XY network of six spins with a uniform cavity mode

With Pauli matrices X, Y, Z, and no cut-off on the quanta, whose energy is the unit,
H = h + a†a + gV(a + a†), g = 0.3,
h = 0.25(X₁X₂ + Y₁Y₂ + X₁X₅ + Y₁Y₅ + X₂X₃ + Y₂Y₃ + X₂X₆ + Y₂Y₆ + X₃X₄ + Y₃Y₄ + X₃X₆ + Y₃Y₆ + X₄X₅ + Y₄Y₅ + X₄X₆ + Y₄Y₆),
V = X₁ + X₂ + X₃ + X₄ + X₅ + X₆.
Enclose the lowest energy E.

Bounds are rounded outwards (lower ones down, upper ones up). Gaps come from the printed numbers.

h has the lowest level −1.7707. With |A|² = A†A, dropping |a + gV|² leaves h − 0.09V² ≥ −1.875, where
V² = 6 + 2(X₁X₂ + X₁X₃ + X₁X₄ + X₁X₅ + X₁X₆ + X₂X₃ + X₂X₄ + X₂X₅ + X₂X₆ + X₃X₄ + X₃X₅ + X₃X₆ + X₄X₅ + X₄X₆ + X₅X₆).
The bound ignores the commutators
C = [h, V] = −0.5i(Y₁Z₂ + Z₁Y₂ + Y₁Z₅ + Z₁Y₅ + Y₂Z₃ + Z₂Y₃ + Y₂Z₆ + Z₂Y₆ + Y₃Z₄ + Z₃Y₄ + Y₃Z₆ + Z₃Y₆ + Y₄Z₅ + Z₄Y₅ + Y₄Z₆ + Z₄Y₆),
D = [V, C] = −2(Y₁Y₂ − Z₁Z₂ + Y₁Y₅ − Z₁Z₅ + Y₂Y₃ − Z₂Z₃ + Y₂Y₆ − Z₂Z₆ + Y₃Y₄ − Z₃Z₄ + Y₃Y₆ − Z₃Z₆ + Y₄Y₅ − Z₄Z₅ + Y₄Y₆ − Z₄Z₆),
C†C = 4 + 0.5(X₁X₂ + Y₁Y₃ + Z₁Z₃ + Y₁Y₄ + Z₁Z₄ + X₁X₅ + Y₁Y₆ + Z₁Z₆ + X₂X₃ + Y₂Y₃ + Z₂Z₃ + Y₂Y₅ + Z₂Z₅ + X₂X₆ + Y₂Y₆ + Z₂Z₆ + X₃X₄ + Y₃Y₄ + Z₃Z₄ + Y₃Y₅ + Z₃Z₅ + X₃X₆ + X₄X₅ + X₄X₆ + Y₄Y₆ + Z₄Z₆ + Y₅Y₆ + Z₅Z₆) + Y₂Y₄ + Z₂Z₄ + Y₃Y₆ + Z₃Z₆ + 0.5(Y₁Z₂Y₃Z₄ + Y₁Z₂Z₃Y₄ + Z₁Y₂Y₃Z₄ + Z₁Y₂Z₃Y₄ + Y₁Y₂Z₃Z₅ + Y₁Z₂Y₃Z₅ + Z₁Y₂Z₃Y₅ + Z₁Z₂Y₃Y₅ + Y₁Z₂Y₃Z₆ + Y₁Z₂Z₃Y₆ + Z₁Y₂Y₃Z₆ + Z₁Y₂Z₃Y₆ + Y₁Z₂Y₄Z₅ + Y₁Z₂Z₄Y₅ + Z₁Y₂Y₄Z₅ + Z₁Y₂Z₄Y₅ + Y₁Z₂Y₄Z₆ + Y₁Z₂Z₄Y₆ + Z₁Y₂Y₄Z₆ + Z₁Y₂Z₄Y₆ + Y₁Y₂Z₅Z₆ + Y₁Z₂Z₅Y₆ + Z₁Y₂Y₅Z₆ + Z₁Z₂Y₅Y₆ + Y₁Y₃Z₄Z₅ + Y₁Z₃Y₄Z₅ + Z₁Y₃Z₄Y₅ + Z₁Z₃Y₄Y₅ + Y₁Y₃Z₅Z₆ + Y₁Z₃Z₅Y₆ + Z₁Y₃Y₅Z₆ + Z₁Z₃Y₅Y₆ + Y₁Y₄Z₅Z₆ + Y₁Z₄Z₅Y₆ + Z₁Y₄Y₅Z₆ + Z₁Z₄Y₅Y₆ + Y₂Z₃Y₄Z₅ + Y₂Z₃Z₄Y₅ + Z₂Y₃Y₄Z₅ + Z₂Y₃Z₄Y₅ + Y₂Y₃Z₄Z₆ + Y₂Z₃Z₄Y₆ + Z₂Y₃Y₄Z₆ + Z₂Z₃Y₄Y₆ + Y₂Y₄Z₅Z₆ + Y₂Z₄Y₅Z₆ + Z₂Y₄Z₅Y₆ + Z₂Z₄Y₅Y₆ + Y₃Y₄Z₅Z₆ + Y₃Z₄Y₅Z₆ + Z₃Y₄Z₅Y₆ + Z₃Z₄Y₅Y₆) + Y₂Z₃Y₄Z₆ + Z₂Y₃Z₄Y₆.

Eigenstates have ⟨[H, Va]⟩ = ⟨(C − V)a − gV²⟩ = 0. Adding cg times this and its adjoint turns the square into |a + g(1 − c)V − gcC|², and leaves h − g²[(1 + c²)V² − c(1 − c)D + c²C†C]. Its lowest level, a lower bound on E for any c, is at least −1.863 at c = 0.05, −1.855 at 0.1, −1.853 at 0.15, −1.855 at 0.2 and −1.864 at 0.25 (near the best of eleven values tried, 30 ms in all). For c = 0.15 the operator is
h − 0.092025V² + 0.011475D − 0.002025C†C.

The adiabatic bound works with the coordinate q = (a + a†)/2 instead. The zero-point energy of an oscillator of frequency κ gives a†a ≥ (1 − κ²)q² − (1 − κ)/2, and what is left can be minimized at each q. The lowest level of h + 0.6qV is concave in q, so it lies above its chords, and its slope is at most 3.6 in size. At q = 0, ±0.4, …, ±2.4 it is at least −1.771, −1.912, −2.379, −2.94, −3.971, −5.348, −6.755. With κ = 0.35 the worst piece is 1.537 − 3.4425q + 0.8775q² − 0.325, at q ≈ 1.962, so E ≥ −2.165. A finer grid gives −2.163 at κ = 0.35, and a coherent state at q = 0.6 gives E ≤ −1.782.

Ritz gives −1.777 with 1 quantum, −1.805 with 2, −1.8182 with 4 and −1.819403 with 8. From below, E ≥ x if every 64×64 pivot Fₙ = h + n − x − (n + 1)g²VFₙ₊₁⁻¹V is positive, where a completed square shows Fₙ ≥ n/2 for large n. With that and Ritz at 23 quanta, E is in [−1.8194528, −1.8194527] (0.2 s). Relative to the shift from h's level (≈ 0.0488) the gaps are 114% (square), 69% (commutator) and 704% (adiabatic).

uncertified means | h | V² | D | C†C
lowest level at c = 0 | −1.47 | 4.47 | 3.35 | 2.48
at c = 0.15 | −1.46 | 4.56 | 3.03 | 2.51
Ritz state, with ⟨a†a⟩ ≈ 0.32 | −1.45 | 4.36 | 2.25 | 2.19

As g varies, with the lower bounds on the left:
g | square | commutator (c) | adiabatic (κ) | E | coherent state
0.075 | −1.773 | −1.772 (0.2) | −1.791 (0.96) | [−1.772, −1.771] | −1.770
0.15 | −1.777 | −1.774 (0.2) | −1.846 (0.85) | [−1.773, −1.772] | −1.770
0.225 | −1.788 | −1.779 (0.2) | −1.950 (0.65) | [−1.775, −1.774] | −1.770
0.3 | −1.875 | −1.853 (0.15) | −2.163 (0.35) | [−1.820, −1.819] | −1.782
0.45 | −5.399 | −5.386 (0.03) | −5.844 (0.05) | [−5.354, −5.353] | −5.350
0.6 | −11.012 | −11.007 (0.02) | −11.492 (0) | [−10.993, −10.992] | −10.982